Density-matrix conditions for an acyclic C₁₀H₁₂ non-Kekulé diradical in the Hubbard model

The molecule is C₁₀H₁₂, with the SMILES [CH2]C=C(C=C)C=CC([CH2])=C. Its 10 carbons, numbered in that order, have one π orbital each, and the nine bonds are 1–2–3–4–5, 6–7–8–9, 3–6 and 8–10. The Hamiltonian is H = −t Σ hᵢⱼ + U Σ nᵢ↑nᵢ↓, where hᵢⱼ = Σσ (c†ᵢσ cⱼσ + h.c.) hops along a bond. Here t = 1 and U = 1.5, so energies are in units of t.

We bound E₀, the lowest energy of this finite lattice model with 10 π electrons and any spin, by minimizing ⟨H⟩ under conditions that every two-electron density matrix obeys. The dual solutions are verified in interval arithmetic.

Bounds are rounded outwards (lower ones down, upper ones up, after a tiny safety margin that can shift even round values). Gaps, gains and their percentages come from the printed numbers.

The Hückel levels are ±2.074, ±1.732, ±1, ±0.835 and 0 (twice), so 10 free electrons leave an open shell, with two in the two orbitals at 0. The best determinant found, with Sᶻ = 1, gives E₀ ≤ −7.9294 and a Lanczos vector of spin 1 over 63,504 determinants gives E₀ ≤ −8.2832, a correlation energy of 0.3538.

Averaged over spin rotations and the four permutations of the atoms that preserve H, the one- and two-electron density matrices have 1085 distinct entries, which fix ⟨H⟩ and are tied by ⟨Σnᵢ⟩ = 10 and ⟨c†c(Σnᵢ − 10)⟩ = 0. Condition D asks for ⟨A†A⟩ ≥ 0 for every combination A of products cc, which gives blocks of 55 singlet and 45 triplet pairs. Alone, it lets all 45 electron pairs take the ground state of two electrons with the one-body terms divided by 9. That energy is at least −0.4272 for a singlet and −0.4230 for a triplet, so E₀ ≥ 45×(−0.4272) = −19.2240. This puts 7.58 electrons in one orbital.

Q does the same for c†c†, and G for c†c less a constant, with 100 charge and 100 spin operators. T1 and T2 ask for ⟨A†A + AA†⟩ ≥ 0 with A made of ccc or of c†cc, in which three-electron terms cancel; T2 has 1000 spin-½ and 450 spin-3/2 operators. Symmetry splits the blocks further.

conditions | largest block | seconds | E₀ ≥ | gap/correlation energy
DQ | 32 | 1.2 | −9.265 | 278%
DG | 54 | 3.6 | −8.427 | 41%
DQG | 54 | 4.3 | −8.3984 | 33%
DQG + T1 | 147 | 19 | −8.3264 | 12%
DQG + T2 terms within a bond | 54 | 4.7 | −8.3984 | 33%
DQG + T2 terms on any two atoms | 148 | 6.6 | −8.3596 | 22%
DQG + T1 + T2 | 448 | 200 | −8.3063 | 6.5%

The optima found violate the missing conditions by these lowest eigenvalues, for A with a unit vector of coefficients over distinct products of spin orbitals.

optimum | Q (singlet, triplet) | G (charge, spin) | T1 (spin ½, 3/2) | T2 (spin ½, 3/2)
D | −3.9, −3.9 | −16, −30 | −4.0, −4.0 | −30, −30
DQ | imposed | −0.33, −0.23 | −0.084, −0.037 | −0.35, −0.27
DG | −0.058, −0.0042 | imposed | −0.058, −0.020 | −0.084, −0.026
DQG | imposed | imposed | −0.014, −0.018 | −0.021, −0.025
DQG + T1 | imposed | imposed | imposed | −0.0078, −0.0076

A most violated T2 operator at the DQG optimum has 0%, 75% and 25% of its weight on one, two and three atoms. Of the 0.0921 that T1 and T2 gain together, T1 alone brings 78% and T2 within bonds 0%. Taking one block out of DQG lowers its unrounded bound by 0.150 for G's spin block, 0.050 for G's charge block, 0.025 for D's singlets and 0.025 for Q's singlets, and by under 0.001 for D's triplets or Q's triplets. Some of the uncertified optimal moments compare with the symmetry-averaged trial state's as follows.

moment | DQ | DQG | all five | trial state
⟨n₁↑n₁↓⟩ | 0.087 | 0.148 | 0.157 | 0.159
⟨n₂↑n₂↓⟩ | 0.102 | 0.182 | 0.187 | 0.189
⟨n₃↑n₃↓⟩ | 0.092 | 0.174 | 0.190 | 0.196
⟨n₆↑n₆↓⟩ | 0.107 | 0.180 | 0.190 | 0.193
⟨n₇↑n₇↓⟩ | 0.090 | 0.161 | 0.174 | 0.179
⟨h₁₂⟩ | 1.607 | 1.588 | 1.605 | 1.611
⟨h₂₃⟩ | 0.897 | 0.945 | 0.936 | 0.934
⟨h₃₆⟩ | 1.015 | 1.068 | 1.081 | 1.080
⟨h₆₇⟩ | 1.415 | 1.374 | 1.382 | 1.393
⟨h₇₈⟩ | 0.779 | 0.888 | 0.888 | 0.877
⟨S₁·S₂⟩ | −0.749 | −0.383 | −0.373 | −0.374
⟨S₂·S₃⟩ | −0.276 | −0.145 | −0.126 | −0.121
⟨S₃·S₆⟩ | −0.334 | −0.177 | −0.169 | −0.162
⟨S₆·S₇⟩ | −0.604 | −0.284 | −0.273 | −0.274
natural occupation 4 | 1.942 | 1.925 | 1.927 | 1.932
natural occupation 5 | 1.000 | 1.000 | 1.000 | 1.000
natural occupation 6 | 1.000 | 1.000 | 1.000 | 1.000
natural occupation 7 | 0.058 | 0.076 | 0.074 | 0.068

As U varies, the first three rungs give these lower bounds.

U | best determinant | trial spin | E₀ ≤ | DQ | DG | DQG | last gap/correlation energy
−4 | −23.867 | 0 | −25.133 | −180.001 | −25.591 | −25.516 | 30%
1 | −9.018 | 1 | −9.183 | −9.764 | −9.258 | −9.242 | 36%
2 | −6.911 | 1 | −7.480 | −8.846 | −7.698 | −7.659 | 31%
4 | −4.189 | 1 | −5.133 | −7.621 | −5.579 | −5.524 | 41%
8 | −2.210 | 1 | −2.944 | −6.151 | −3.461 | −3.419 | 65%
16 | −1.120 | 1 | −1.535 | −4.581 | −1.919 | −1.906 | 89%